The order of the levels of a model metal cluster of 58 electrons with a lowered centre

In the continuum in three dimensions, H = −½∇² + V(r) in atomic units, with V(r) = −0.22/(1 + e^((r − 15)/1.6)) − 0.15e^(−0.03r²). The parameters are round model values. A level's label starts with its number of radial nodes plus one. In what order do the bound levels come, as 58 spin-½ particles fill them, and how short a proof does each step have?

Bounds are rounded outwards (lower ones down, upper ones up), and each staircase's heights away from the curve that it bounds, sometimes with an extra margin. Gaps between levels come from the printed numbers.

At a fixed energy ε, the reduced radial function obeys w″ = Qw, with Q = ℓ(ℓ + 1)/r² + 2(V − ε). By Sturm's theorem its zeros count the sector's levels below ε, and raising Q can only remove zeros. So a staircase above Q can prove that one level is below ε, and a staircase below Q that the next is above. The table lists consecutive levels from a validated integration, leaving out the deepest, with the running number of states. It then gives the gap to the next level, between the middles of their intervals and relative to the lower one's binding energy, a separating ε, and the fewest steps found for the two staircases, with at most 60 each and round radii.

level | E between | states | gap | ε | steps
2s | −0.1703 and −0.1702 | 10 | 6.9% | −0.164 | 20 + 11
1d | −0.1585 and −0.1584 | 20 | 19% | −0.149 | 11 + 6
2p | −0.12769 and −0.12768 | 26 | 6.8% | −0.122 | 37 + 29
1f | −0.11895 and −0.11894 | 40 | 27% | −0.1 | 7 + 12
3s | −0.08655 and −0.08654 | 42 | 6.0% | – | none found
2d | −0.08134 and −0.08133 | 52 | 1.9% | – | none found
1g | −0.07978 and −0.07977 | 70 | 47% | −0.06 | 8 + 12
3p | −0.04201 and −0.04200 | 76 | 5.2% | – | none found
1h | −0.03982 and −0.03981 | 98 | 9.3% | – | none found
2f | −0.03612 and −0.03611 | 112 | – | – | –
In this model the 58 particles leave twelve places free in 1g.

Three of these pairs of staircases are written out below. On a step of height ±k², let a be k times its length. Then y = w′/w becomes k(y + k tanh a)/(k + y tanh a) for +k², and k(y − k tan a)/(k + y tan a) for −k². w starts at zero, and the last step adds a zero if it's entered with y < −k. A wall is an infinitely high step, which starts w at zero or ends the count. Each row gives the radius where a step ends, its height (proved in interval arithmetic), a, the new y and the zeros so far. The proof itself uses unrounded a and y.

For 2s < −0.164, Q = 0.328 − 0.44/(1 + e^(0.625r − 9.375)) − 0.3e^(−0.03r²), and a staircase above Q must give at least two zeros:
r | height | a | y | zeros
1.9 | −0.381 | 1.173 | 0.2595 | 0
2.6 | −0.356 | 0.4177 | −0.004400 | 0
3.3 | −0.328 | 0.4009 | −0.2480 | 0
4 | −0.297 | 0.3815 | −0.5707 | 0
4.9 | −0.257 | 0.4563 | −1.832 | 0
7.5 | −0.163 | 1.050 | 0.3672 | 1
8.4 | −0.141 | 0.3379 | 0.1751 | 1
9.1 | −0.126 | 0.2485 | 0.07556 | 1
9.7 | −0.114 | 0.2026 | 0.005937 | 1
10.5 | −0.098 | 0.2504 | −0.07379 | 1
11 | −0.086 | 0.1466 | −0.1216 | 1
11.5 | −0.073 | 0.1351 | −0.1687 | 1
12 | −0.057 | 0.1194 | −0.2156 | 1
12.5 | −0.038 | 0.09747 | −0.2631 | 1
13 | −0.015 | 0.06124 | −0.3116 | 1
13.5 | 0.011 | 0.05244 | −0.3626 | 1
14.5 | 0.074 | 0.2720 | −0.4493 | 1
15.5 | 0.142 | 0.3768 | −0.5496 | 1
18.5 | 0.284 | 1.599 | −1.176 | 1
∞ | 0.329 | – | k ≈ 0.5736 | 2

For 1d > −0.164, Q = 6/r² + 0.328 − 0.44/(1 + e^(0.625(r − 15))) − 0.3e^(−0.03r²), and a staircase below Q must give no zeros:
r | height | a | y | zeros
2.6 | 0.5308 | 1.894 | 0.7623 | 0
3.6 | 0.1479 | 0.3846 | 0.5231 | 0
4.5 | 0.0215 | 0.1320 | 0.3694 | 0
5.5 | −0.0336 | 0.1833 | 0.2442 | 0
9.9 | −0.057 | 1.050 | −0.06193 | 0
11 | −0.0492 | 0.2440 | −0.1259 | 0
12 | −0.037 | 0.1924 | −0.1872 | 0
13 | −0.0159 | 0.1261 | −0.2503 | 0
14 | 0.0196 | 0.1400 | −0.3073 | 0
15.5 | 0.0711 | 0.4000 | −0.3664 | 0
∞ | 0.1668 | – | k ≈ 0.4084 | 0

For 1f < −0.1, Q = 12/r² + 0.2 − 0.44/(1 + e^(0.625(r − 15))) − 0.3e^(−0.03r²), and a staircase above Q must give at least one zero:
r | height | a | y | zeros
4.4 | wall | – | ∞ | 0
6.6 | 0.213 | 1.015 | 0.6010 | 0
8.6 | −0.043 | 0.4147 | 0.2239 | 0
12 | −0.102 | 1.086 | −0.1640 | 0
13.5 | −0.051 | 0.3387 | −0.3273 | 0
15 | 0.034 | 0.2766 | −0.5325 | 0
∞ | 0.22 | – | k ≈ 0.4690 | 1

For 3s > −0.1, Q = 0.2 − 0.44/(1 + e^(0.625r − 9.375)) − 0.3e^(−0.03r²), and a staircase below Q must give at most two zeros:
r | height | a | y | zeros
2.1 | −0.54 | 1.543 | 0.02030 | 0
5.1 | −0.503 | 2.128 | 1.215 | 1
6.2 | −0.377 | 0.6754 | 0.2798 | 1
7.2 | −0.333 | 0.5771 | −0.07287 | 1
10.5 | −0.301 | 1.810 | 1.407 | 2
12 | −0.227 | 0.7147 | 0.2789 | 2
13 | −0.186 | 0.4313 | 0.06203 | 2
14 | −0.144 | 0.3795 | −0.08384 | 2
15 | −0.088 | 0.2966 | −0.1910 | 2
16 | −0.021 | 0.1449 | −0.2627 | 2
17.5 | 0.046 | 0.3217 | −0.3166 | 2
∞ | 0.123 | – | k ≈ 0.3507 | 2

For 1g < −0.06, Q = 20/r² + 0.12 − 0.44/(1 + e^(0.625(r − 15))) − 0.3e^(−0.03r²), and a staircase above Q must give at least one zero:
r | height | a | y | zeros
4.8 | wall | – | ∞ | 0
6.7 | 0.399 | 1.200 | 0.7577 | 0
8.2 | 0.05 | 0.3354 | 0.3960 | 0
9.5 | −0.056 | 0.3076 | 0.2095 | 0
13 | −0.104 | 1.129 | −0.1989 | 0
14.5 | −0.039 | 0.2962 | −0.3742 | 0
17 | 0.092 | 0.7583 | −0.8562 | 0
∞ | 0.156 | – | k ≈ 0.3950 | 1

For 3p > −0.06, Q = 2/r² + 0.12 − 0.44/(1 + e^(0.625(r − 15))) − 0.3e^(−0.03r²), and a staircase below Q must give at most two zeros:
r | height | a | y | zeros
1.25 | 0.673 | 1.025 | 1.063 | 0
1.95 | −0.062 | 0.1743 | 0.5816 | 0
2.7 | −0.287 | 0.4018 | 0.2423 | 0
7.2 | −0.385 | 2.792 | 0.5460 | 1
8.6 | −0.342 | 0.8187 | −0.03961 | 1
12.5 | −0.318 | 2.199 | 0.6714 | 2
13.5 | −0.234 | 0.4837 | 0.2413 | 2
14.5 | −0.187 | 0.4324 | 0.03317 | 2
15.5 | −0.126 | 0.3550 | −0.09511 | 2
16.5 | −0.058 | 0.2408 | −0.1708 | 2
18 | 0.003 | 0.08216 | −0.2235 | 2
∞ | 0.067 | – | k ≈ 0.2588 | 2